The order of the low levels of LiH₅⁶⁺ (regular octahedron, R = 1 bohr)

Two electrons move in the continuum around fixed nuclei: Li and H(1) are the poles of a regular octahedron with every edge R, and H(2), H(3), H(4) and H(5) go round its equator, where R = 1. In atomic units Ĥ = h₁ + h₂ + 1/r₁₂, with h = −∇²/2 − 3/r_Li − 1/r_H(1) − 1/r_H(2) − 1/r_H(3) − 1/r_H(4) − 1/r_H(5). Energies omit the nuclear repulsion, 8·1/1 + 4·3/1 + 2·1/1.414 + 3/1.414 ≈ 23.536. The point group is C4v, with Li at (0, 0, 0.53), H(1) at (0, 0, −0.88) and H(2) at (0.71, 0, −0.18) and the others placed by symmetry. Levels are numbered 1¹A₁, 2¹A₁, … in each sector. How much of their order can be proved?

Bounds are rounded outwards (lower ones down, upper ones up). Gaps come from the printed numbers.

The states of h below −1.55 are counted by the eigenvalues above 1 of its Birman–Schwinger kernel. Expanding that in 1710 Sturmians, with a bound on the rest, shows that eigenvalue number 30 is at most 0.943, so there are only 29: 9×a₁ + 7×e + 3×b₁ + 3×b₂. Gaussian orbitals |i⟩ approximate those, and 3×a₁ + b₁ + e + b₂ more allow for correlation. Bounds on their residuals prove h ≥ Σ eᵢ|i⟩⟨i| − 1.55(1 − P), where P projects on all 36. These are the main ones used below, with their radius about the centre of charge, their mean inverse distance from each kind of centre (which shows where they sit) and their e:

orbital | √⟨r²⟩ | ⟨1/r_Li⟩ | ⟨1/r_H(1)⟩ | ⟨1/r_H(2)⟩ | e
1a₁ | 0.688 | 2.79 | 0.82 | 1.11 | −9.445
2a₁ | 0.929 | 1.45 | 1.39 | 1.13 | −6.467
1e | 1.05 | 1.05 | 0.85 | 1.13 | −5.495
3a₁ | 1.56 | 0.99 | 0.59 | 0.72 | −4.008
4a₁ | 1.4 | 0.91 | 1.31 | 0.84 | −3.826
1b₁ | 1.5 | 0.75 | 0.69 | 0.91 | −3.442
2e | 1.5 | 0.83 | 0.74 | 0.74 | −3.359
1b₂ | 1.6 | 0.69 | 0.63 | 0.74 | −3.169
5a₁ | 2.0 | 0.71 | 0.66 | 0.59 | −2.989

Without repulsion a configuration has its bare energy, the sum of its e. A state with an electron outside P is only known to lie above −9.445 − 1.55 = −10.995, a ceiling on every bound from these orbitals. Bazley's projection restores part of the repulsion: by Cauchy–Schwarz, 1/r₁₂ is at least the operator that is (Q r₁₂ Q)⁻¹ on a set Q of configurations and 0 elsewhere, so that replacement lowers every level. Here Q holds all 1296 products, and the true Ĥ in the same space gives upper bounds (45 s). Each gap is relative to the level's distance below the one-electron ion at −9.443.

level | leading configuration (uncertified) | its bare energy | lower | upper | gap
1¹A₁ | (1a₁)² 97% | −9.445 − 9.445 = −18.890 | −17.360 | −17.240 | 1.5%
1³A₁ | 1a₁ 2a₁ over 99% | −9.445 − 6.467 = −15.912 | −15.033 | −15.013 | 0.36%
2¹A₁ | 1a₁ 2a₁ 95% | −9.445 − 6.467 = −15.912 | −14.682 | −14.576 | 2.1%
1³E | 1a₁ 1e 99% | −9.445 − 5.495 = −14.940 | −14.073 | −14.038 | 0.76%
1¹E | 1a₁ 1e 97% | −9.445 − 5.495 = −14.940 | −13.921 | −13.832 | 2.0%
2³A₁ | 1a₁ 3a₁ 98% | −9.445 − 4.008 = −13.453 | −12.725 | −12.704 | 0.64%
3¹A₁ | 1a₁ 3a₁ 93% | −9.445 − 4.008 = −13.453 | −12.628 | −12.575 | 1.7%
3³A₁ | 1a₁ 4a₁ 97% | −9.445 − 3.826 = −13.271 | −12.551 | −12.518 | 1.1%
4¹A₁ | 1a₁ 4a₁ 89% | −9.445 − 3.826 = −13.271 | −12.496 | −12.428 | 2.3%
1³B₁ | 1a₁ 1b₁ 98% | −9.445 − 3.442 = −12.887 | −12.191 | −12.160 | 1.1%
1¹B₁ | 1a₁ 1b₁ 97% | −9.445 − 3.442 = −12.887 | −12.179 | −12.142 | 1.4%
2³E | 1a₁ 2e 97% | −9.445 − 3.359 = −12.804 | −12.105 | −12.077 | 1.1%
2¹E | 1a₁ 2e 94% | −9.445 − 3.359 = −12.804 | −12.077 | −12.035 | 1.6%
1³B₂ | 1a₁ 1b₂ 98% | −9.445 − 3.169 = −12.614 | −11.969 | −11.946 | 0.92%
1¹B₂ | 1a₁ 1b₂ 97% | −9.445 − 3.169 = −12.614 | −11.961 | −11.935 | 1.0%
5¹A₁ | (2a₁)² 73% | −6.467 − 6.467 = −12.934 | −11.904 | −11.832 | 3.0%
4³A₁ | 1a₁ 5a₁ 97% | −9.445 − 2.989 = −12.434 | −11.866 | −11.847 | 0.79%

The same calculation puts every other level at −11.827 or above, so exactly 7·1 + 2·2 + 6·3 + 2·6 = 41 states lie lower, counting each level's spin and spatial degeneracy. The proved order is 1¹A₁ < 1³A₁ < 2¹A₁ < 1³E < 1¹E < 2³A₁ < 3¹A₁ < 3³A₁ < 4¹A₁ < {1³B₁, 1¹B₁} < {2³E, 2¹E} < {1³B₂, 1¹B₂} < {5¹A₁, 4³A₁}, with overlapping enclosures in braces. Repulsion puts 1¹B₂ below 5¹A₁, although 1a₁ 1b₂ starts 0.320 above (2a₁)².

Separate Temple–Lehmann bounds with correlated Gaussians narrow 1¹A₁ to [−17.249873, −17.249736], 1³A₁ to [−15.015320, −15.015065], 2¹A₁ to [−14.5886, −14.5866] and 1³E to [−14.043044, −14.042195].

Where one configuration makes up at least half of both a triplet and a singlet of the same symmetry, the best of these enclosures test Hund's rule. The means are those of the pure configuration in each spin:

configuration | levels | ⟨r₁₂⟩ | ⟨1/r₁₂⟩ | singlet − triplet | lower level
1a₁ 2a₁ | 1³A₁, 2¹A₁ | 1.25, 1.01 | 0.918, 1.40 | [0.426465, 0.428720] | triplet
1a₁ 1e | 1³E, 1¹E | 1.25, 1.08 | 0.922, 1.18 | [0.121195, 0.211044] | triplet
1a₁ 3a₁ | 2³A₁, 3¹A₁ | 1.50, 1.46 | 0.776, 0.953 | [0.076, 0.150] | triplet
1a₁ 4a₁ | 3³A₁, 4¹A₁ | 1.55, 1.52 | 0.774, 0.903 | [0.022, 0.123] | triplet
1a₁ 1b₁ | 1³B₁, 1¹B₁ | 1.54, 1.53 | 0.749, 0.790 | [−0.019, 0.049] | undecided
1a₁ 2e | 2³E, 2¹E | 1.57, 1.54 | 0.758, 0.833 | [0.000, 0.070] | undecided
1a₁ 1b₂ | 1³B₂, 1¹B₂ | 1.67, 1.66 | 0.694, 0.722 | [−0.015, 0.034] | undecided